Blume–Emery–Griffiths model on the stuffed kagome lattice, with J₁, J₁′, J₂, K₁ and D

The infinite stuffed kagome lattice consists of the integer points (x, y), of type A where x and y are both even and B elsewhere, with metric R² = x² + xy + y². Each site has a spin S = 0 or ±1, and H = Σ J SᵢSⱼ + Σ K Sᵢ²Sⱼ² + Σ D Sᵢ², counting each pair once, with couplings labelled by symmetry class.

class | R² | example | pairs per site
1 | 1 | (0,0) to (1,0), A–B | 3/2
1′ | 1 | (1,0) to (0,1), B–B | 3/2
2 | 3 | (0,0) to (1,1), A–B | 3/2

Bound the ground-state energy per site, E₀, for (J₁, J₁′, J₂, K₁, D) = (−8, 8, 1, −6, 16), (20, 4, −4, −17, 34), (2, 2, −1, 2, 1) and (−4, 3, 4, −3, 8).

With spatial averages Q = ⟨S²⟩, C = ⟨SᵢSⱼ⟩ and X = ⟨Sᵢ²Sⱼ²⟩, the energy per site is E = (3/2)J₁C₁ + (3/2)J₁′C₁′ + (3/2)J₂C₂ + (3/2)K₁X₁ + (1/4)DQ_A + (3/4)DQ_B. An inequality that holds in every state of a small cluster can be averaged over all the cluster's symmetry images. That makes it a linear constraint on these moments in any configuration, periodic or not. Below, a, b, c, … are the values on a cluster's sites, in order, and brackets give the classes of their pairs. Each step adds a constraint that the last optimum violates, and minimizes E again. The steps were picked from a wider search, with the final certificate known.

For (−8, 8, 1, −6, 16), E = 4Q_A + 12Q_B − 12C₁ + 12C₁′ + (3/2)C₂ − 9X₁. Term by term, E ≥ −69/2 at the moments (Q_A, Q_B, C₁, C₁′, C₂, X₁) = (0, 0, 1, −1, −1, 1).
On the pair a (1,0), b (0,1) [types BB; in class 1′], a² + b² + 2ab ≥ 0 in all 3² states, so L₁ = Q_B + C₁′ ≥ 0. It was −1 at the last optimum; now linear programming gives E ≥ −45/2 at (0, 0, 1, 0, −1, 1).
On (0,0), (1,0) [types AB; in class 1], a² − a²b² ≥ 0 in all 3² states, so L₂ = Q_A − X₁ ≥ 0. It was −1; now E ≥ −37/2 at (1, 0, 1, 0, −1, 1).
On the sites of L₂, b² − a²b² ≥ 0 in all 3² states, so L₃ = Q_B − X₁ ≥ 0. It was −1, but (1, 1, 1, −1, −1, 1) still reaches −37/2.
On the equilateral triangle a (0,0), b (1,0), c (0,1) [types ABB; ab, ac in class 1; bc in 1′], 2a² + b² + c² − 2ab − 2ac + 2bc − a²b² − a²c² ≥ 0 in all 3³ states, so L₄ = Q_A + Q_B − 2C₁ + C₁′ − X₁ ≥ 0. It was −2; now E ≥ −13/2 at (1, 1, 0, −1, −1, 1).
On (1,0), (0,1), (1,1) [types BBB; all pairs in class 1′], a² + b² + c² + 2ab + 2ac + 2bc ≥ 0 in all 3³ states, so L₅ = Q_B + 2C₁′ ≥ 0. It was −1; now E ≥ −7/2 at (1, 0, 1/2, 0, −1, 0).
On (0,0), (1,1) [types AB; in class 2], b² + ab ≥ 0 in all 3² states, so L₆ = Q_B + C₂ ≥ 0. It was −1, but (1, 1, 1/4, −1/2, −1, 1) still reaches −7/2.
On the sites of L₅, ab + ac + bc ≥ −1 in all 3³ states, so L₇ = 1 + 3C₁′ ≥ 0. It was −1/2; now E ≥ −3 at (1, 2/3, 1/3, −1/3, −2/3, 2/3).
The certificate is E + 3 = 3L₃ + 6L₄ + (3/2)L₅ + (3/2)L₆ + L₇ + 2(1 − Q_A), in which no term is negative. From above, a search of periodic cells suggests S = 0 at (1,0), (2,1), (1,3); S = +1 at (0,0), (0,1), (3,1), (1,2); otherwise S = −1, with periods (2,2), (−2,4) (12-site √3×√3 cell). Per cell SᵢSⱼ sums to 6 over 18, −6 over 18 and −12 over 18 pairs, which matches the optimum, so E₀ = −3.
Relative to the ordering energy (a uniformly random configuration’s energy minus this one’s), 20/3 + 3 = 29/3, the gap went 326%, 202%, 160%, 160%, 36%, 5.2%, 5.2%, 0, and dropping one constraint reopens it to 21% (L₃), 97% (L₄), 5.2% (L₅), 5.2% (L₆) or 5.2% (L₇). In this structure (0,2) and its periodic copies can each change at no cost, and no two share a term, so the residual entropy is at least (1/12) ln 2 per site.

For (20, 4, −4, −17, 34), E = (17/2)Q_A + (51/2)Q_B + 30C₁ + 6C₁′ − 6C₂ − (51/2)X₁. With L₁ to L₇, E ≥ −36 at (0, 0, −1, 0, 1, 0).
On the sites of L₂, ab + a²b² ≥ 0 in all 3² states, so L₈ = C₁ + X₁ ≥ 0. It was −1; now E ≥ −59/2 at (1, 1, −1, −1/3, 1, 1).
On the sites of L₄, 2a² + b² + c² + 2ab + 2ac + 2bc − a²b² − a²c² ≥ 0 in all 3³ states, so L₉ = Q_A + Q_B + 2C₁ + C₁′ − X₁ ≥ 0. It was −4/3; now E ≥ −43/2 at (1, 1, −1, 1, 1, 1).
On (0,0), (1,0), (1,1) [types ABB; ab in 1; bc in 1′; ac in 2], a² + b² + ab − ac − bc − a²b² ≥ 0 in all 3³ states, so L₁₀ = Q_A + Q_B + C₁ − C₁′ − C₂ − X₁ ≥ 0. It was −2; now E ≥ −19/2 at (1, 2/5, −2/5, −1/5, 4/5, 2/5).
The certificate is E + 19/2 = (15/2)L₃ + 12L₉ + 6L₁₀ + (19/2)(1 − Q_A). Take S = −1 on type A and S = +1 on type B. Per cell SᵢSⱼ sums to −6 over 6, 6 over 6 and −6 over 6 pairs, and the moments are (1, 1, −1, 1, −1, 1), so E₀ = −19/2.
Relative to the ordering energy, 34/3 + 19/2 = 125/6, the gap went 127%, 96%, 58%, 0, and dropping one constraint reopens it to 36% (L₃), 77% (L₉) or 58% (L₁₀).

For (2, 2, −1, 2, 1), E = (1/4)Q_A + (3/4)Q_B + 3C₁ + 3C₁′ − (3/2)C₂ + 3X₁. With L₁ to L₁₀, E ≥ −2 at (0, 2/3, 0, −1/3, 1, 0).
On the sites of L₆, b² − ab ≥ 0 in all 3² states, so L₁₁ = Q_B − C₂ ≥ 0. It was −1/3; now E ≥ −7/4 at (0, 1, 0, −1/3, 1, 0).
On the sites of L₆, a² − ab ≥ 0 in all 3² states, so L₁₂ = Q_A − C₂ ≥ 0. It was −1; now E ≥ −3/2 at (1, 1, −5/9, −1/3, 1, 5/9).
On the sites of L₂, −a² − b² + a²b² ≥ −1 in all 3² states, so L₁₃ = 1 − Q_A − Q_B + X₁ ≥ 0. It was −4/9; now E ≥ −4/3 at (2/3, 2/3, −1/3, −1/3, 2/3, 1/3).
The certificate is E + 4/3 = (23/24)L₇ + (11/4)L₈ + (1/8)L₉ + L₁₁ + (1/2)L₁₂ + (3/8)L₁₃. Take S = −1 where x − y ≡ 0 mod 3; S = +1 for 1; otherwise S = 0 (12-site √3×√3 cell). Per cell SᵢSⱼ sums to −6 over 18, −6 over 18 and 12 over 18 pairs, which matches the optimum, so E₀ = −4/3.
Relative to the ordering energy, 2 + 4/3 = 10/3, the gap went 20%, 13%, 5.0%, 0, and dropping one constraint reopens it to 24% (L₈), 1.7% (L₉), 4.1% (L₁₁), 13% (L₁₂) or 5.0% (L₁₃). Dropping just L₇ costs nothing. For general couplings the multipliers are (12J₁′ + 3J₂ + 6K₁ + 2D − 6J₁)/24 on L₇, (3J₂ + 6K₁ + 2D)/4 on L₈, (6J₁ − 3J₂ − 6K₁ − 2D)/8 on L₉, (D − 3J₂)/4 on L₁₁, (−3J₂ − D)/4 on L₁₂ and (6J₁ − 9J₂ − 6K₁ − 6D)/8 on L₁₃. Varying J₁′ alone, the proof holds for J₁′ ≥ 1/12.

For (−4, 3, 4, −3, 8), E = 2Q_A + 6Q_B − 6C₁ + (9/2)C₁′ + 6C₂ − (9/2)X₁. With L₁ to L₁₃, E ≥ −6 at (1, 1, 1/3, −1/3, −1, 1).
The certificate is E + 6 = (3/2)L₃ + 3L₄ + (3/2)L₆ + (1/2)L₇ + (1 − Q_A) + (9/2)(1 + C₂). Take S = −1 at (0,0), (0,1), (3,1), (0,2), (1,2); otherwise S = +1, with periods (2,2), (−2,4) (12-site √3×√3 cell). Per cell SᵢSⱼ sums to 6 over 18, −6 over 18 and −18 over 18 pairs, which matches the optimum, so E₀ = −6.
Relative to the ordering energy, 10/3 + 6 = 28/3, dropping one constraint reopens the gap to 43% (L₄), 11% (L₆) or 2.7% (L₇). Dropping just L₃ costs nothing. The simpler choice of S = 0 everywhere has moments (0, 0, 0, 0, 0, 0), so the certificate's nonzero terms are L₇ = 1, 1 − Q_A = 1 and 1 + C₂ = 1, and it lies (1/2)·1 + 1 + (9/2)·1 = 6 above the lower bound.

The searches whose results were kept took 0.3 s.